Delsarte–Yudin and Cohn–Woo three-point bounds for 17 particles on the sphere S¹⁴ with the Riesz repulsion 1/r^(3/2)

N = 17 classical particles lie on the unit sphere in ℝ¹⁵, and r is the chord between two. The energy E sums 1/r^(3/2) over all 136 pairs, and E₀ is its minimum.

Bounds are rounded outwards (lower ones down, upper ones up). The percentages that pairs and triples leave or close come from the printed bounds.

With t = x·y = 1 − r²/2, a pair has f(t) = 1/(2 − 2t)^(3/4). The zonal polynomials of S¹⁴ are P₁ = t, P₂ = (15t² − 1)/14, P₃ = (17t³ − 3t)/14, P₄ = (323t⁴ − 102t² + 3)/224, … By the addition theorem, each structure factor S_k = 1 + (2/17) Σ_pairs P_k(t) is a sum of squares. For h = Σ c_k P_k,
E = 144.5 c₀ − 8.5 h(1) + Σ_pairs (f − h) + 8.5 Σ_(k≥1) c_k S_k,
so E₀ ≥ 144.5 c₀ − 8.5 h(1) if h ≤ f and c₁, c₂, … ≥ 0.

Where should h touch f? The uniform moments are ⟨t^j⟩ = 0, 1/15, 0, … If S₁ to S_m vanished, a particle's 16 partners would have Σ t^j = 17⟨t^j⟩ − 1 = −1, 2/15, −1, … up to j = m. Rule m, the Gauss or Radau quadrature for these sums, puts w partners at each root t of a polynomial. As f's derivatives are nonnegative, its Hermite interpolant there is an h ≤ f. Each has c_k ≥ 0, and proves E₀ ≥ 8.5 Σ w f. The last column is the rule's own 1 + Σ w P_(m+1)(t), which no real configuration can make negative. All entries are calculated from the unrounded t and w.
m | polynomial | t (w) | f(t) | lower bound | S_(m+1)
1 | 16t + 1 | −1/16 (16) | 0.5682 | 77.271 | −0.076
2 | (t + 1)(225t + 13) | −1 (0.08), −0.058 (15.92) | 0.3536, 0.5701 | 77.3825 | 1.1
At m = 3, 15t² + 210t + 13 has a root outside (−1, 1). Rule 2 has S₄ = 1.3, S₅ = 0.86, S₆ = 1.0, S₇ = 0.94, S₈ = 1.1, and nothing negative up to k = 14, so by duality those degrees add nothing.

For an explicit h of degree 2, round the nodes to −1, −0.05, −0.05 (doubled where h is tangent). Calculated unrounded and shown to 6 decimals, f's divided differences are
order 0: 0.353553, 0.573239, 0.573239
order 1: 0.231248, 0.409456
order 2: 0.187588
h = 0.353553 + 0.231248(t + 1) + 0.187588(t + 1)(t + 0.05)
= 0.594181 + 0.428215t + 0.187588t²
= 0.606686 + 0.428215 P₁ + 0.175082 P₂.
Here f − h = (t + 1)(t + 0.05)² f⁽³⁾(ξ)/6 ≥ 0, h(1) = 1.209983 and E₀ ≥ 77.381.

Could real particles follow rule 2? Call its shells A, B. The polynomials ℓ_a = Σ ℓ_ak P_k that are 1 on shell a and 0 on the others are −0.0613 − 1.0613 P₁, 1.0613 + 1.0613 P₁. Sums of their products would be uniform averages, so a pair in shell c, at t, would carry 17 Σ ℓ_ak ℓ_bk P_k(t)/n_k − ℓ_a(1)δ_bc − ℓ_b(1)δ_ac triangles with the other sides a and b, where n_k = 1, 15 counts harmonics. The table uses the unrounded t and ℓ.
ab on c | Gram determinant | count
AA on A | −4 | 1.033
AB on A | −1.119 | −1.952
BB on A | −0.013 | 17.872
AA on B | −1.119 | −0.01
AB on B | −0.013 | 0.09
BB on B | 0.99 | 14.83
The count is negative for AB on A and AA on B. The count is positive, although a negative determinant forbids the triangle, for AA on A, BB on A and AB on B.

For three distinct particles x, y, z let u = x·y, v = x·z, p = y·z − uv and q = (1 − u²)(1 − v²). The zonal polynomials of the azimuths about x become Q₀ = 1, Q₁ = p, Q₂ = (14p² − q)/13, Q₃ = (16p³ − 3pq)/13, Q₄ = (96p⁴ − 32p²q + q²)/65, Q₅ = (24p⁵ − 12p³q + pq²)/13, … Averaged over triples, M_k[i, j] = 15⟨u^i v^j Q_k⟩ + ⟨u^(i+j) (1 − u²)^k⟩ is positive semidefinite, by the same addition theorem, and the Gram determinant requires q ≥ p². A semidefinite program adds this up to total degree D, and interval arithmetic verifies its bound.
D | moments | nearest shells t (w) with w > 0.06, uncertified | lower bound | seconds
4 | 10 | −1 (0.1), −0.07 (8.4), −0.04 (7.6) | 77.3950 | 0.1
6 | 22 | −0.84 (0.1), −0.06 (14.4), 9×10⁻⁵ (1.5) | 77.4093 | 0.3
8 | 40 | −0.11 (5.1), −0.03 (10.8) | 77.4309 | 0.5
10 | 66 | −0.1 (8), −0.02 (7.8), 0.14 (0.1) | 77.4320 | 1.6
12 | 101 | −1 (0.1), −0.09 (8.2), −0.03 (7.3), 0.07 (0.4) | 77.4324 | 1.2
14 | 146 | −0.09 (7.7), −0.03 (7.7), 0.06 (0.5) | 77.4327 | 7.9

The best of 1000 numerical descents has, numerically, 2 kinds of site (9 + 8). Its pairs lie at t = −1/7 (×28), −1/8 (×36), 0 (×72), where f = 0.5379, 0.5443, 0.5946. Its verified energy gives 77.4327 ≤ E₀ ≤ 77.4697. Random positions average 85.136, so the correlation energy (the amount that the upper bound saves) is 7.666. Pairs alone leave 1.1% of the correlation energy. Triples close 14.3% of that at D = 4, 30.7% at D = 6, 55.5% at D = 8, 56.8% at D = 10, 57.2% at D = 12 and 57.6% at D = 14, leaving 0.48%.

At D = 8 the gain over pairs (uncertified) falls to 22% without M₁ and 12% without M₂. It stays above 95% without any one of q ≥ p², M₀, M₃ and M₄. At D = 14, S₁ to S₄ are 0, 0.011, 1.1, 1.2 in the relaxed optimum (where 0 means under 10⁻⁴) and 0, 7.5×10⁻⁵, 1.2, 1.2 in the trial. On the trial, the certificate's slack comes from M₂ (94%), penalized triangles (6%) and smaller terms (under 1%). No pair's slack can exceed the gap, so interval bounds on it show that a ground state has every r ≥ 0.54.